Raising a lower bound with batches of operators: 6 electrons in 6 orbitals of the molecule N=C[SiH2]O with its C–H6 bond stretched to 1.45 Å

The molecule CH₅NOSi (SMILES N=C[SiH2]O), with its C–H6 bond stretched from 1.10 to 1.45 Å. Bond lengths in Å: N–C 1.26; C–Si 1.90. We keep 6 electrons in 6 atom-centred combinations of RHF/6-31G orbitals, and freeze the other 34. They are 1 = sp(C→Si), 2 = sp(Si→C), 3 = sp(C→H6), 4 = s(H6), 5 = p(N), 6 = p(C).

Let a_p and b_p remove an up and a down electron from orbital p, and E_pq = a_p†a_q + b_p†b_q. Then H = Σ h_pq E_pq + ½ Σ (pq|rs) (E_pq E_rs − δ_qr E_ps) is defined by these rounded integrals, with h_pq = h_qp and (pq|rs) = (qp|rs) = (rs|pq). Any others are set to zero. That can drop small repulsion integrals, apart from their mean field, which we add to h. With that and the rounding, this H is only a model of the active space. Energies are in millihartree.
h11 = −2753, h22 = −1642, h33 = −2654, h44 = −1921, h55 = −1970, h66 = −2539, h12 = −387, h13 = −90, h14 = −64, h23 = −17, h24 = −25, h34 = −205, h56 = −119
(11|11) = 764, (11|22) = 381, (11|33) = 584, (11|44) = 303, (11|55) = 312, (11|66) = 590, (22|22) = 452, (22|33) = 290, (22|44) = 194, (22|55) = 219, (22|66) = 306, (33|33) = 730, (33|44) = 403, (33|55) = 339, (33|66) = 587, (44|44) = 712, (44|55) = 219, (44|66) = 318, (55|55) = 715, (55|66) = 351, (66|66) = 621
(12|12) = 15, (13|13) = 55, (14|14) = 3, (16|16) = 75, (23|23) = 9, (26|26) = 5, (34|34) = 11, (35|35) = 2, (36|36) = 54, (46|46) = 2, (56|56) = 6
(11|12) = 26, (11|13) = −2, (11|14) = 16, (11|24) = −4, (11|34) = −23, (11|56) = −19, (22|12) = 26, (22|13) = −13, (22|14) = 8, (22|23) = −26, (22|24) = −7, (22|34) = −5, (22|56) = −3, (33|12) = 8, (33|13) = 28, (33|14) = 7, (33|23) = 30, (33|34) = −10, (33|56) = −18, (44|12) = 9, (44|13) = 28, (44|14) = −8, (44|23) = 18, (44|34) = 5, (44|56) = −6, (55|12) = 6, (55|13) = −26, (55|14) = 6, (55|23) = 8, (55|24) = −4, (55|34) = −16, (55|56) = −18, (66|12) = 13, (66|13) = 5, (66|14) = 11, (66|23) = 16, (66|24) = −2, (66|34) = −16, (66|56) = −14
(12|23) = −4, (13|14) = −6, (13|23) = 3, (13|24) = 2, (13|34) = 6, (13|56) = −4, (15|16) = −7, (15|36) = −4, (16|25) = 2, (16|26) = 8, (16|35) = −4, (16|36) = 28, (16|46) = 3, (26|36) = 6, (34|56) = 2, (35|36) = −4

E₀ is the lowest energy of this finite-basis H for 6 electrons with total spin 0. ⟨H⟩ is linear in the moments γ_pq = ⟨E_pq⟩ and Γ(pq|rs) = ⟨E_pq E_rs⟩ − δ_qr γ_ps, the spin-free one- and two-electron reduced density matrices (RDMs). As H is real, we can take the state to be real, with γ_pq = γ_qp and Γ(pq|rs) = Γ(rs|pq) = Γ(qp|sr). Minimizing ⟨H⟩ over all values of the moments that meet a chosen set of necessary conditions is a semidefinite program, and gives a lower bound (the variational 2-RDM method, or bootstrap).

Our operators are the excitations E_pq, the triplet excitations M_pq = √6 b_p†a_q, the singlet pairs S_pq = b_q a_p + b_p a_q, the triplet pairs T_pq = √6 a_q a_p, the hole pairs S† and T†, and c_p = √2 a_p and c†. The square roots only clear fractions. Averaging a state over all directions of its spin leaves γ and Γ unchanged, so we always do so, for trial states too. Then γ and Γ determine the averages of our operators' products.

The N-representability conditions that we impose are:
- Sum rules, two for the number of electrons and one for the total spin: Σ γ_pp = 6, Σ_r Γ(pq|rr) = 5γ_pq and Σ_r Γ(pr|rq) = −γ_pq.
- Box bounds: 0 ≤ γ_pp ≤ 2, 0 ≤ Γ(pp|qq) ≤ 4, and any other γ is within ±1 and Γ within ±2.
- ⟨A†A⟩ ≥ 0 for each single operator A above.
- The square O†O has ⟨O†O⟩ ≥ 0 for every real combination O of the operators in a chosen basis, so that their moment matrix ⟨A†B⟩ is positive semidefinite. It has a block for each type of operator, and the constant 1 counts as type E. Complete blocks give the P (S, T), Q (S†, T†) and G (E, M) conditions.

This H is small enough to diagonalize, so we do that first. To make a trial state, we take the main kets of the exact lowest state, and optimize and round their amplitudes. This trial state, which we don't normalize, gives an upper bound. In its kets, pq creates the singlet pair a_p†b_q† + a_q†b_p†, and pp creates a_p†b_p†.
ψ = 50|11 34 56⟩ + 43|12 34 56⟩ + 41|11 34 55⟩ + 38|11 44 56⟩ + 35|11 33 56⟩ + 33|12 33 56⟩ + 32|11 33 55⟩ + 29|11 44 55⟩ + 29|12 34 55⟩ + 29|12 44 56⟩ + 26|12 33 55⟩ + 25|11 34 66⟩ + 25|22 34 56⟩ + 23|12 34 66⟩ + 21|11 44 66⟩ + 21|22 33 56⟩ + 18|12 44 55⟩ + 17|11 33 66⟩ + 17|12 44 66⟩ + 16|12 33 66⟩ + 15|22 33 55⟩ + 15|22 34 55⟩ + 15|22 34 66⟩ + 15|22 44 56⟩ + 12|22 33 66⟩ + 10|22 44 66⟩ + 9|22 44 55⟩ − 6|11 24 56⟩ − 5|11 24 55⟩ − 4|11 23 55⟩ − 4|11 23 56⟩ − 3|11 24 66⟩ + 3|11 36 45⟩ + 3|12 36 45⟩ + 3|14 22 56⟩ + 3|16 25 34⟩ − 2|11 23 66⟩ + 2|13 22 56⟩ + 2|14 22 55⟩ + 2|16 25 33⟩ + 2|16 25 44⟩ + 2|22 36 45⟩ − 2|34 55 66⟩ − |13 44 56⟩
Its energy is U ≈ −9389.917, and its correlation energy, counted from the determinant of its most occupied natural orbitals, is 71. The orbitals hold 1.31, 0.70, 1.03, 0.97, 1.10 and 0.90 electrons, each rounded separately. By the gap we mean U minus the lower bound, and by a gain or loss a rise or fall of the lower bound. We also solve with complete blocks beforehand, and use that bound and E₀ to judge our progress and decide when to stop.

We start with the operators that act only within orbitals {1, 2, 3, 4} or {5, 6}:
Complete blocks: c, c†
Block E: all but E15, E16, E25, E26, E35, E36, E45, E46, E51, E52, E53, E54, E61, E62, E63 and E64
Block M: all but M15, M16, M25, M26, M35, M36, M45, M46, M51, M52, M53, M54, M61, M62, M63 and M64
Block S: all but S15, S16, S25, S26, S35, S36, S45 and S46
Block S†: all but S15†, S16†, S25†, S26†, S35†, S36†, S45† and S46†
Block T: T12, T13, T14, T23, T24, T34, T56
Block T†: T12†, T13†, T14†, T23†, T24†, T34†, T56†
The bound is then −9405.89.

For a large molecule, one solve for each operator is too slow, so here we add batches of up to 6. A candidate is an operator or small group that would give its block a negative eigenvalue at the minimizer, and its square is that of the lowest eigenvector. In each round we shortlist up to 80 candidates, by cheap estimates that use ψ. Choices are made before rounding, and ties or very near ties are broken arbitrarily. Gains, losses and computed bounds follow from the rounded gaps, so a very small gain or loss shows as zero. Moments, matrix entries, weights and other diagnostics are each rounded from unrounded values, so they can disagree in the last digits, or show as zero when small. Numbers are computed in floating point unless they are called proved. Proved bounds are rounded outwards, and the windows between them come from the printed numbers, as do percentages. By the minimizer we mean the optimal moments, taken near their analytic centre if they aren't unique.

If a square averages to −v at the minimizer, forcing it up to zero should raise the bound by about kv²/2, where k is its stiffness. A new operator often gains more than that, since it allows other squares too. One extra solve gives the stiffness of every square: 1/k = gᵀ(∇²Φ)⁻¹g, where g is the gradient of that average with respect to the independent moments, and Φ = −μ Σ log det is the interior-point solver's barrier, summed over the blocks and scalar inequalities, at the central path's point with μ = gap/200.

Candidates can overlap, if they push the minimizer the same way. With C_ij = g_iᵀ(∇²Φ)⁻¹g_j, the overlap of two is C_ij/√(C_ii C_jj), and a batch's joint estimate is the maximum of w·v − wᵀCw/2 over weights w ≥ 0. We fill batches in several ways: by violation per operator, by estimate per operator, by whatever adds most to the joint estimate per operator, and by estimate within each of the two most promising blocks, if that gives a full batch that is new. To offset the factors √6, we divide the violations in blocks M, T and T† by 3 before comparing them. We then solve again for each batch and keep the best. The gains of single candidates and pairs are shown only for comparison, and the pairs are mostly those with the lowest and highest overlaps.

The dual solution is a certificate: it writes ⟨H⟩ as the bound plus nonnegative terms, such as weighted squares. A term's slack is its value in ψ, so the slacks add up to the gap and show where the bound, or ψ, falls short. In a tight certificate, an operator's square can therefore have a large weight only if the operator nearly annihilates ψ. A certificate's split into squares isn't unique, so squares that we quote in different places can come from different splits.

Round 1. The gap is 15.97.
Terms with most slack, taking at most one from each block: the square of M66 + 0.44 M44 + 0.42 M56 + 0.4 M22 + … with weight 99 has 3.0; the square of S11† + 0.87 S12† + 0.54 S13† + 0.46 S33† + … with weight 35 has 1.9.
The off-diagonal moments that lower the minimizer's energy most, relative to ψ, are Γ(16|61) = −0.67 (−0.61 in ψ; coefficient 75 in ⟨H⟩, counting every term with this moment), Γ(16|63) = −0.08 (−0.02 in ψ; coefficient 56 in ⟨H⟩) and Γ(36|63) = −0.55 (−0.50 in ψ; coefficient 54 in ⟨H⟩).
The candidates in any of the batches:
add | lowest eigenvector of the enlarged matrix | eigenvalue −v | eigenvector's square in ψ | k | kv²/2 | gain
E16, E25 | 0.8 E16 + 0.5 E25 | −0.029 | 0.022 | 870 | 0.37 | 0.38
E52, E54, E61 | 0.8 E52 + 0.5 E61 + 0.2 E54 | −0.033 | 0.025 | 890 | 0.48 | 0.50
S35, S36, S45, S46 | 0.6 S45 + 0.5 S36 − 0.5 S46 − 0.4 S35 | −0.060 | 0.010 | 330 | 0.59 | 0.48
Some pairs of them:
one | other | overlap | gain from both
E16, E25 | E52, E54, E61 | 0.96 | 0.84
E16, E25 | S35, S36, S45, S46 | −0.54 | 1.04
E52, E54, E61 | S35, S36, S45, S46 | −0.56 | 1.20
The batches:
filled by | candidates | sum of estimates | joint estimate | gain
most violated | S35, S36, S45, S46; E16, E25 | 0.96 | 2.1 | 1.04
highest estimates | E16, E25; E52, E54, E61 | 0.85 | 0.49 | 0.84
best joint estimate | E16, E25; S35, S36, S45, S46 | 0.96 | 2.1 | 1.04
We keep E16, E25, S35, S36, S45 and S46.

Round 2. The gap is 14.93.
Slack in each block or other part of the certificate, leaving out any that rounds to zero: E 3.6, M 6.0, S 2.6, S† 2.3, T 0.4.
The candidates in any of the batches:
add | eigenvector | −v | in ψ | k | kv²/2 | gain
E15 | 0.7 E25 + 0.6 E16 + 0.4 E15 | −0.015 | 0.0081 | 3400 | 0.38 | 0.32
E26 | 0.9 E16 + 0.4 E25 + 0.2 E26 | −0.0051 | 0.010 | 12000 | 0.16 | 0.18
E36, E45 | 0.6 E36 + 0.5 E16 + 0.5 E45 + 0.3 E25 | −0.048 | 0.027 | 820 | 0.94 | 1.39
E54, E63 | 0.7 E54 + 0.5 E63 − 0.4 E16 − 0.3 E25 | −0.031 | 0.030 | 930 | 0.45 | 0.39
S15 | 0.6 S45 − 0.5 S35 + 0.4 S36 + 0.1 S15 + … | −0.013 | 0.020 | 2900 | 0.25 | 0.19
S16 | 0.6 S36 − 0.5 S46 + 0.5 S45 + 0.2 S16 + … | −0.022 | 0.033 | 1800 | 0.44 | 0.34
S16, S26 | 0.5 S16 + 0.5 S36 − 0.4 S26 + 0.4 S45 + … | −0.035 | 0.031 | 1300 | 0.80 | 1.08
S25 | 0.6 S45 + 0.4 S36 − 0.4 S46 + 0.3 S25 + … | −0.026 | 0.037 | 1500 | 0.51 | 0.49
Some pairs of them:
one | other | overlap | gain from both
E36, E45 | S16, S26 | −0.28 | 2.61
E54, E63 | S16 | −0.16 | 0.96
S15 | S25 | 0.82 | 0.97
S16 | S25 | 0.83 | 0.61
The batches:
filled by | candidates | sum of estimates | joint estimate | gain
most violated | S25; E36, E45; S16; E54, E63 | 2.34 | 1.7 | 2.36
highest estimates | S25; E36, E45; S16; E15; S15 | 2.52 | 1.9 | 3.06
best joint estimate | S25; E36, E45; S16, S26; E15 | 2.63 | 2.7 | 3.13
block E only | E36, E45; E15; E54, E63; E26 | 1.93 | 1.2 | 3.44
We keep E15, E26, E36, E45, E54 and E63. The operator E26 + 1.4 E16 puts an electron into the bonding combination of sp(Si→C) and sp(C→Si), φ2 + 1.4φ1 (where φ_p is orbital p), which already holds 1.98 electrons. So its square averages to only 0.022 in ψ, against 0.61 for E26 alone. The new certificate has E26 in the square of E16 − 0.71 E15 + 0.65 E26 + 0.24 E36 + …, with weight 26, and its cross terms with E26 supply 8.1 of the coefficient 12 of Γ(26|63) in ⟨H⟩.

Round 3. The gap is 11.49.
Off the diagonal, the energy is lowered most by Γ(16|63) = −0.06 (−0.02 in ψ; coefficient 56 in ⟨H⟩), Γ(16|16) = −0.038 (−0.006 in ψ; coefficient 75 in ⟨H⟩) and γ14 = 0.061 (0.045 in ψ; coefficient −128 in ⟨H⟩).
The candidates in any of the batches:
add | eigenvector | −v | in ψ | k | kv²/2 | gain
E46 | 0.5 E15 − 0.5 E16 + 0.4 E25 − 0.3 E46 + … | −0.010 | 0.016 | 3700 | 0.19 | 0.31
E51 | 0.7 E16 + 0.4 E26 − 0.4 E15 − 0.1 E51 + … | −0.0059 | 0.013 | 23000 | 0.40 | 0.34
E52 | 0.8 E16 + 0.4 E26 − 0.4 E15 − 0.2 E52 + … | −0.0083 | 0.016 | 13000 | 0.45 | 0.46
E61 | 0.6 E15 − 0.5 E16 + 0.5 E25 − 0.1 E61 + … | −0.0077 | 0.015 | 17000 | 0.50 | 0.44
E62 | 0.6 E15 − 0.5 E16 + 0.5 E25 − 0.1 E62 + … | −0.0054 | 0.012 | 23000 | 0.34 | 0.31
E64 | 0.6 E63 + 0.4 E25 − 0.3 E64 + 0.3 E16 + … | −0.0089 | 0.021 | 2800 | 0.11 | 0.13
S15, S25 | 0.6 S25 + 0.4 S36 − 0.4 S46 + 0.3 S45 + … | −0.028 | 0.013 | 1900 | 0.74 | 0.75
S16, S26 | 0.5 S16 − 0.5 S26 + 0.4 S45 − 0.4 S35 + … | −0.029 | 0.014 | 1700 | 0.71 | 0.73
Some pairs of them:
one | other | overlap | gain from both
E51 | E61 | 0.87 | 0.61
E51 | E62 | 0.91 | 0.46
E64 | S16, S26 | −0.02 | 0.89
The batches:
filled by | candidates | sum of estimates | joint estimate | gain
most violated | S16, S26; S15, S25; E46; E64 | 1.75 | 1.2 | 1.57
highest estimates | E61; E52; E51; S15, S25; E62 | 2.43 | 1.2 | 1.79
best joint estimate | E61; S15, S25; E64; S16, S26 | 2.06 | 1.4 | 1.57
block E only | E61; E52; E51; E62; E46; E64 | 1.99 | 0.72 | 2.04
We keep E46, E51, E52, E61, E62 and E64. The operator E61 − 1.4 E62 takes an electron from the antibonding combination of sp(C→Si) and sp(Si→C), φ1 − 1.4φ2, which holds only 0.02 electrons. So its square averages to only 0.043 in ψ, against 0.69 for E61 alone. The new certificate has E61 in the square of E61 − 0.78 E62 − 0.55 E15 + 0.15 E36 + …, with weight 30, and its cross terms with E61 supply 9.3 of the coefficient 56 of Γ(16|36) in ⟨H⟩.

With 18 operators added, the bound is −9399.37 and the gap is 9.45. We stop here, because little is left to gain in this way.

To judge what completing one block would gain, we can add up kv²/2 over the negative eigenvectors that it would have at the last minimizer:
block | lowest eigenvalue | Σ kv²/2 | gain
E | −0.014 | 0.57 | 0.54
M | −0.039 | 0.33 | 0.42
S | −0.020 | 0.23 | 0.37
S† | −0.016 | 0.17 | 0.29
T | −0.0044 | 0.01 | 0.01
T† | −0.0085 | 0.03 | 0.04
Completing every block, which gives all of P, Q and G, would leave a gap of 8.65. Adding the T1 and T2 conditions as well, ⟨O†O + OO†⟩ ≥ 0 for every cubic O, would leave 2.735.

The sum-of-squares certificate for the conditions that we chose, rounded to rational numbers and verified in exact arithmetic, proves E₀ ≥ −9399.37. These are some of its main squares:
weight | operator | slack
521 | E44 + 0.5 E33 + 0.37 E11 − 2.58 + … | 0.4
310 | E11 + 0.66 E66 + 0.57 E33 − 2.65 + … | 0.5
199 | E22 + 0.59 E12 − 0.31 E21 − 1.17 + … | 0.3
138 | E33 − 0.37 E34 + 0.35 E43 − 1.32 + … | 0.3
57 | M44 + 0.56 M33 + 0.54 M66 + 0.54 M55 + … | 0.3
34 | M33 − 0.76 M34 + 0.59 M43 + 0.24 M55 + … | 0.2
The sum E33 + E44 counts the electrons in sp(C→H6) and s(H6) together, and that number fluctuates much less than its parts: its variance is 0.0067 in ψ, against 0.36 for E44 alone.
The operator E22 − 0.7 E21 takes an electron from the antibonding combination of sp(Si→C) and sp(C→Si), φ2 − 0.7φ1, which holds only 0.02 electrons. So its square averages to only 0.035 in ψ, against 0.88 for E22 alone.
The operator E33 − E34 takes an electron from the antibonding combination of sp(C→H6) and s(H6), φ3 − φ4, which holds only 0.05 electrons. So its square averages to only 0.12 in ψ, against 1.4 for E33 alone.

With the trial state, we have proved −9399.37 ≤ E₀ ≤ −9389.91, a window of 9.46, or 13% of ψ's correlation energy. Our earlier diagonalization gave E₀ ≈ −9392.55, so the lower bound is off by 6.82 and the upper by 2.64.